Ranking 4 shapes of H₈⁷⁺

Shape I: Sites 1–8 are fixed at (0,1,0), (1,0,0), (1,0,1), (1,1,0), (1,1,1), (2,0,0), (2,0,1) and (2,1,1), in units of 1.4.
Shape II: Sites 1–8 are fixed at (0,0,1), (1,0,1), (1,1,0), (1,1,1), (2,1,0), (2,1,1), (2,2,1) and (3,2,1), in units of 1.4.
Shape III: Sites 1–8 are fixed at (0,0,0), (0,0,1), (0,1,1), (1,0,0), (1,1,1), (2,0,0), (2,0,1) and (2,1,1), in units of 1.4.
Shape IV: Sites 1–8 are fixed at (0,1,0), (0,1,1), (1,0,0), (1,0,1), (1,1,0), (1,1,1), (1,2,1) and (2,1,1), in units of 1.4.
Each site holds a proton. An electron in ℝ³ has H = −½Δ − Σ Zᵢ/rᵢ in atomic units, Zᵢ being the 8 charges and rᵢ its distances to them. How do I, II, III and IV rank by the ground energy E, and by E + U with the nuclear repulsion U?

Bounds are rounded outwards (lower ones down, upper ones up). Differences and the percentage come from the printed bounds.

First, each one's point group, its repulsion, and the upper bound from an atomic orbital exp(−Zᵢrᵢ) on the best site:
I (Cs): U = 10/1.4 + 11/√3.92 + 4/√5.88 + 2/√9.8 + 1/√11.76 is in [15.2787, 15.2788]. Site 2 feels the potential 3/1.4 + 3/1.98 + 1/2.42 ≈ 4.07, and gives E ≤ −4.16.
II (C₂): U = 8/1.4 + 8/√3.92 + 4/√5.88 + 3/√9.8 + 2/√11.76 + 2/√15.68 + 1/√25.48 is in [13.6491, 13.6492]. Site 4 feels the potential 3/1.4 + 3/1.98 + 1/3.13 ≈ 3.98, and gives E ≤ −4.07.
III (C₂v): U = 8/1.4 + 7/√3.92 + 4/√5.88 + 3/2.8 + 4/√9.8 + 2/√11.76 is in [13.8317, 13.8318]. Site 4 feels the potential 2/1.4 + 3/1.98 + 2/2.42 ≈ 3.77, and gives E ≤ −3.95.
IV (Cs): U = 9/1.4 + 11/√3.92 + 4/√5.88 + 2/2.8 + 2/√9.8 is in [14.9871, 14.9872]. Site 6 feels the potential 5/1.4 + 2/1.98 ≈ 4.58, and gives E ≤ −4.50.

By Lieb's monotonicity theorem, E can't fall if none of the 28 distances shrinks. No matching of equal nuclei does that for any two of I, II, III and IV.

Write E = −k²/2. Relative to −½Δ + k²/2, each k/rᵢ has the eigenvalue 1/n on the nth shell of Sturmians (hydrogen orbitals with exponent k) about its site. Raising these to 1/(N+1) past shell N can only strengthen the attraction, and dropping them only weaken it, so finite matrices enclose E (Birman–Schwinger). The table has these enclosures, and how many of the 6 pairs they order.
N | I | II | III | IV | by E | by E+U | time
2 | [−6.12, −3.20] | [−6.02, −2.86] | [−5.94, −2.74] | [−6.10, −3.13] | 0 | 0 | 50 ms
4 | [−5.18, −4.86] | [−4.83, −4.24] | [−4.67, −4.23] | [−5.15, −4.85] | 4 | 4 | 70 ms
6 | [−5.137, −5.099] | [−4.736, −4.643] | [−4.602, −4.548] | [−5.117, −5.085] | 5 | 6 | 0.2 s
9 | [−5.1279, −5.1178] | [−4.722, −4.707] | [−4.591, −4.577] | [−5.1082, −5.0982] | 6 | 6 | 2.8 s

With the best bounds above, the differences in E are IV − I in [0.009, 0.030], II − IV in [0.376, 0.402] and III − II in [0.116, 0.145]. So I < IV < II < III. The widest enclosure is 2.8% of the least difference between I and III, 0.5268. Despite a smaller U, II binds the electron better than III. The single orbitals wrongly put IV below I. The differences in E + U are III − II in [0.298, 0.328], IV − III in [0.624, 0.649] and I − IV in [0.261, 0.283]. So II < III < IV < I.